Local energies for the transverse-field Ising model on a square pyramid

The bonds ⟨ij⟩ are 1–2, 1–4, 1–5, 2–3, 2–5, 3–4, 3–5, 4–5. With Pauli matrices, H = Σ J ZᵢZⱼ − Σ h Xᵢ. Enclose the lowest eigenvalue E₀ for
  (a) J = −1; h = 1
  (b) J = −1; h = 2 on site 5 and 1 elsewhere
  (c) J = 2 on 1–2, 1–4, 2–3, 3–4 and −3 elsewhere; h = 3

Bounds are rounded outwards (lower ones down, upper ones up). Percentages come from the rounded numbers as printed.

(a) No off-diagonal element is positive, so by Perron–Frobenius some ground state is nonnegative and has every symmetry. Up to the site permutations (1 2 3 4) and (1 3), and flipping all spins, the amplitudes (with their weights) are ψ₁ on ↑↑↑↑↑ (2), ψ₂ on ↓↑↑↑↑ (8), ψ₃ on ↑↑↑↑↓ (2), ψ₄ on ↓↓↑↑↑ (8), ψ₅ on ↓↑↓↑↑ (4), ψ₆ on ↓↑↑↑↓ (8). The weight w counts the configurations that share an amplitude. H is symmetric for the squared norm Σ wψ², and ⟨H⟩ = Σ wψ(Hψ)/Σ wψ². On the amplitudes, H acts as
  (Hψ)₁ = −8ψ₁ − 4ψ₂ − ψ₃
  (Hψ)₂ = −ψ₁ − 2ψ₂ − 2ψ₄ − ψ₅ − ψ₆
  (Hψ)₃ = −ψ₁ − 4ψ₆
  (Hψ)₄ = −2ψ₂ − ψ₄ − 2ψ₆
  (Hψ)₅ = −2ψ₂ + 3ψ₅ − 2ψ₆
  (Hψ)₆ = −ψ₂ − ψ₃ − 2ψ₄ − ψ₅ + 2ψ₆
The row sums are −13, −7, −5, −5, −1, −3, so E₀ ≥ −13 (Gershgorin).

For any positive ψ, the lowest level is a weighted average of the entry-by-entry ratios Hψ/ψ, as the overlap of ψ with that nonnegative ground state shows. So the least ratio is a lower bound (Barta), while ⟨H⟩ is an upper bound. ψ = (3, 1, 1, 1, 1, 1) gives Hψ = (−29, −9, −7, −5, −1, −3), with ratios of about −9.67, −9, −7, −5, −1, −3. The least gives E₀ ≥ −29/3 ≥ −9.6667, and ⟨H⟩ = (−174 − 72 − 14 − 40 − 4 − 24)/(18 + 8 + 2 + 8 + 4 + 8) = −41/6 ≤ −6.8333.

ψ = (10, 2, 2, 1, 1, 1) gives Hψ = (−90, −18, −14, −7, −3, −5), with ratios −9, −9, −7, −7, −3, −5. The least gives E₀ ≥ −9, and ⟨H⟩ = (−1800 − 288 − 56 − 56 − 12 − 40)/(200 + 32 + 8 + 8 + 4 + 8) = −563/65 ≤ −8.6615.

ψ = (67, 12, 9, 4, 3, 3) gives Hψ = (−593, −105, −79, −34, −21, −26), with ratios of about −8.85, −8.75, −8.78, −8.5, −7, −8.67. The least gives E₀ ≥ −593/67 ≥ −8.8508, and ⟨H⟩ = (−79462 − 10080 − 1422 − 1088 − 252 − 624)/(8978 + 1152 + 162 + 128 + 36 + 72) = −2904/329 ≤ −8.8267.

Hence −8.8508 ≤ E₀ ≤ −8.8267, a gap of 2.9% of the trial energy's depth below the best unsymmetrized configuration (at −8). Numerically (uncertified) E₀ ≈ −8.8285, so the lower bound has 93% of the slack.

(b) Now
  (Hψ)₁ = −8ψ₁ − 4ψ₂ − 2ψ₃
  (Hψ)₂ = −ψ₁ − 2ψ₂ − 2ψ₄ − ψ₅ − 2ψ₆
  (Hψ)₃ = −2ψ₁ − 4ψ₆
  (Hψ)₄ = −2ψ₂ − 2ψ₄ − 2ψ₆
  (Hψ)₅ = −2ψ₂ + 2ψ₅ − 2ψ₆
  (Hψ)₆ = −2ψ₂ − ψ₃ − 2ψ₄ − ψ₅ + 2ψ₆
The row sums are −14, −8, −6, −6, −2, −4, so E₀ ≥ −14.

ψ = (3, 1, 1, 1, 1, 1) gives Hψ = (−30, −10, −10, −6, −2, −4), with ratios −10, −10, −10, −6, −2, −4. The least gives E₀ ≥ −10, and ⟨H⟩ = (−180 − 80 − 20 − 48 − 8 − 32)/(18 + 8 + 2 + 8 + 4 + 8) = −23/3 ≤ −7.6666.

ψ = (19, 4, 5, 2, 2, 2) gives Hψ = (−178, −37, −46, −16, −8, −15), with ratios of about −9.37, −9.25, −9.2, −8, −4, −7.5. The least gives E₀ ≥ −178/19 ≥ −9.3685, and ⟨H⟩ = (−6764 − 1184 − 460 − 256 − 64 − 240)/(722 + 128 + 50 + 32 + 16 + 32) = −2242/245 ≤ −9.1510.

ψ = (80, 15, 20, 6, 4, 6) gives Hψ = (−740, −138, −184, −54, −34, −54), with ratios −9.25, −9.2, −9.2, −9, −8.5, −9. The least gives E₀ ≥ −37/4 = −9.25, and ⟨H⟩ = (−118400 − 16560 − 7360 − 2592 − 544 − 2592)/(12800 + 1800 + 800 + 288 + 64 + 288) ≤ −9.2299.

Hence −9.25 ≤ E₀ ≤ −9.2299, a gap of 1.6% of the trial energy's depth below the best unsymmetrized configuration (at −8). Numerically E₀ ≈ −9.2307, so the lower bound has 96% of the slack.

(c) Now
  (Hψ)₁ = −4ψ₁ − 12ψ₂ − 3ψ₃
  (Hψ)₂ = −3ψ₁ − 6ψ₂ − 6ψ₄ − 3ψ₅ − 3ψ₆
  (Hψ)₃ = −3ψ₁ + 20ψ₃ − 12ψ₆
  (Hψ)₄ = −6ψ₂ − 3ψ₄ − 6ψ₆
  (Hψ)₅ = −6ψ₂ − 11ψ₅ − 6ψ₆
  (Hψ)₆ = −3ψ₂ − 3ψ₃ − 6ψ₄ − 3ψ₅ + 6ψ₆
The row sums are −19, −21, 5, −15, −23, −9, so E₀ ≥ −23.

ψ = (4, 4, 1, 3, 5, 2) gives Hψ = (−67, −75, −16, −45, −91, −36), with ratios −16.75, −18.75, −16, −15, −18.2, −18. The least gives E₀ ≥ −75/4 = −18.75, and ⟨H⟩ = (−536 − 2400 − 32 − 1080 − 1820 − 576)/(32 + 128 + 2 + 72 + 100 + 32) = −1074/61 ≤ −17.6065.

ψ = (10, 10, 3, 6, 13, 5) gives Hψ = (−169, −180, −30, −108, −233, −84), with ratios of about −16.9, −18, −10, −18, −17.92, −16.8. The least gives E₀ ≥ −18, and ⟨H⟩ = (−3380 − 14400 − 180 − 5184 − 12116 − 3360)/(200 + 800 + 18 + 288 + 676 + 200) ≤ −17.6993.

ψ = (51, 55, 13, 33, 72, 26) gives Hψ = (−903, −975, −205, −585, −1278, −462), with ratios of about −17.71, −17.73, −15.77, −17.73, −17.75, −17.77. The least gives E₀ ≥ −231/13 ≥ −17.7693, and ⟨H⟩ = (−92106 − 429000 − 5330 − 154440 − 368064 − 96096)/(5202 + 24200 + 338 + 8712 + 20736 + 5408) ≤ −17.7261.

Hence −17.7693 ≤ E₀ ≤ −17.7261, a gap of 0.44% of the trial energy's depth below the best unsymmetrized configuration (at −8). Numerically E₀ ≈ −17.7267, so the lower bound has 99% of the slack.